A ferromagnet with one antiferromagnetic bond on a hexagon

For spins ½, Dᵢⱼ = 1/4 − Sᵢ·Sⱼ projects a pair on its singlet. Up to which K is the polarized state, of energy 0, a ground state?
  (a) H = 2D₁₆ + 2D₂₃ + 2D₃₄ + 2D₄₅ + D₅₆ − K·D₁₂
  (b) H = 3D₁₂ + 2D₁₆ + 2D₂₃ + 2D₄₅ + 3D₅₆ − K·D₃₄
  (c) H = 3D₁₂ + 2D₁₆ + 3D₃₄ + 2D₄₅ + 3D₅₆ − K·D₂₃
  (d) H = D₁₂ + 2D₁₆ + D₂₃ + 2D₃₄ + D₄₅ − K·D₅₆

Bounds are rounded outwards (lower ones down, upper ones up).

(a) By the octopus inequality of Caputo, Liggett and Richthammer, a star of positive couplings obeys Σᵢ JᵢDₖᵢ ≥ Σ JᵢJⱼDᵢⱼ/ΣJ, summed over the pairs of its ends, just as a star of conductances equals a mesh. Remove sites 3, 4, 5 and 6 in turn:
  2D₂₃ + 2D₃₄ ≥ D₂₄
  D₂₄ + 2D₄₅ ≥ (2/3)D₂₅
  (2/3)D₂₅ + D₅₆ ≥ (2/5)D₂₆
  2D₁₆ + (2/5)D₂₆ ≥ (1/3)D₁₂
So H ≥ (1/3 − K)D₁₂, whatever the number of flipped spins.

One flipped spin with amplitudes cᵢ has 2⟨ψ|Dᵢⱼ|ψ⟩ = (cᵢ − cⱼ)². Take the network's voltages, in reverse order: c₁ = 6, c₂ = 0,
  c₆ = (5c₁ + c₂)/6 = 5
  c₅ = (3c₆ + 2c₂)/5 = 3
  c₄ = (2c₅ + c₂)/3 = 2
  c₃ = (c₂ + c₄)/2 = 1
Then 2⟨ψ|H|ψ⟩ = 2·1² + 2·1² + 2·1² + 2·1² + 2² − 6²K = 12 − 36K. The threshold is exactly K = 1/3 ≈ 0.3333.

Subtracting the mean of c leaves this unchanged, and makes the squared norm 75 − 17²/6 = 161/6. At K = 1, then, the ground-state energy is at least 1/3 − 1 = −2/3 ≥ −0.6667 and at most (12 − 36)/(2·(161/6)) = −72/161 ≤ −0.4472. Numerically (uncertified) it is −0.492.

(b) Remove sites 1, 2, 5 and 6 in turn:
  3D₁₂ + 2D₁₆ ≥ (6/5)D₂₆
  2D₂₃ + (6/5)D₂₆ ≥ (3/4)D₃₆
  2D₄₅ + 3D₅₆ ≥ (6/5)D₄₆
  (3/4)D₃₆ + (6/5)D₄₆ ≥ (6/13)D₃₄
So H ≥ (6/13 − K)D₃₄.

The voltages are c₃ = 13, c₄ = 0,
  c₆ = (5c₃ + 8c₄)/13 = 5
  c₅ = (2c₄ + 3c₆)/5 = 3
  c₂ = (5c₃ + 3c₆)/8 = 10
  c₁ = (3c₂ + 2c₆)/5 = 8
Then 2⟨ψ|H|ψ⟩ = 3·2² + 2·3² + 2·3² + 2·3² + 3·2² − 13²K = 78 − 169K. The threshold is exactly K = 6/13 ≈ 0.4615.

The squared norm becomes 367 − 39²/6 = 227/2. At K = 1, then, the ground-state energy is at least 6/13 − 1 = −7/13 ≥ −0.5385 and at most (78 − 169)/(2·(227/2)) = −91/227 ≤ −0.4008. Numerically it is −0.425.

(c) Remove sites 1, 4, 5 and 6 in turn:
  3D₁₂ + 2D₁₆ ≥ (6/5)D₂₆
  3D₃₄ + 2D₄₅ ≥ (6/5)D₃₅
  (6/5)D₃₅ + 3D₅₆ ≥ (6/7)D₃₆
  (6/5)D₂₆ + (6/7)D₃₆ ≥ (1/2)D₂₃
So H ≥ (1/2 − K)D₂₃.

The voltages are c₂ = 12, c₃ = 0,
  c₆ = (7c₂ + 5c₃)/12 = 7
  c₅ = (5c₆ + 2c₃)/7 = 5
  c₄ = (3c₃ + 2c₅)/5 = 2
  c₁ = (3c₂ + 2c₆)/5 = 10
Then 2⟨ψ|H|ψ⟩ = 3·2² + 2·3² + 3·2² + 2·3² + 3·2² − 12²K = 72 − 144K. The threshold is exactly K = 1/2 = 0.5.

The squared norm becomes 322 − 36²/6 = 106. At K = 1, then, the ground-state energy is at least 1/2 − 1 = −1/2 = −0.5 and at most (72 − 144)/(2·106) = −18/53 ≤ −0.3396. Numerically it is −0.357.

(d) Remove sites 1, 2, 3 and 4 in turn:
  D₁₂ + 2D₁₆ ≥ (2/3)D₂₆
  D₂₃ + (2/3)D₂₆ ≥ (2/5)D₃₆
  2D₃₄ + (2/5)D₃₆ ≥ (1/3)D₄₆
  D₄₅ + (1/3)D₄₆ ≥ (1/4)D₅₆
So H ≥ (1/4 − K)D₅₆.

The voltages are c₅ = 8, c₆ = 0,
  c₄ = (3c₅ + c₆)/4 = 6
  c₃ = (5c₄ + c₆)/6 = 5
  c₂ = (3c₃ + 2c₆)/5 = 3
  c₁ = (c₂ + 2c₆)/3 = 1
Then 2⟨ψ|H|ψ⟩ = 2² + 2·1² + 2² + 2·1² + 2² − 8²K = 16 − 64K. The threshold is exactly K = 1/4 = 0.25.

The squared norm becomes 135 − 23²/6 = 281/6. At K = 1, then, the ground-state energy is at least 1/4 − 1 = −3/4 = −0.75 and at most (16 − 64)/(2·(281/6)) = −144/281 ≤ −0.5124. Numerically it is −0.583.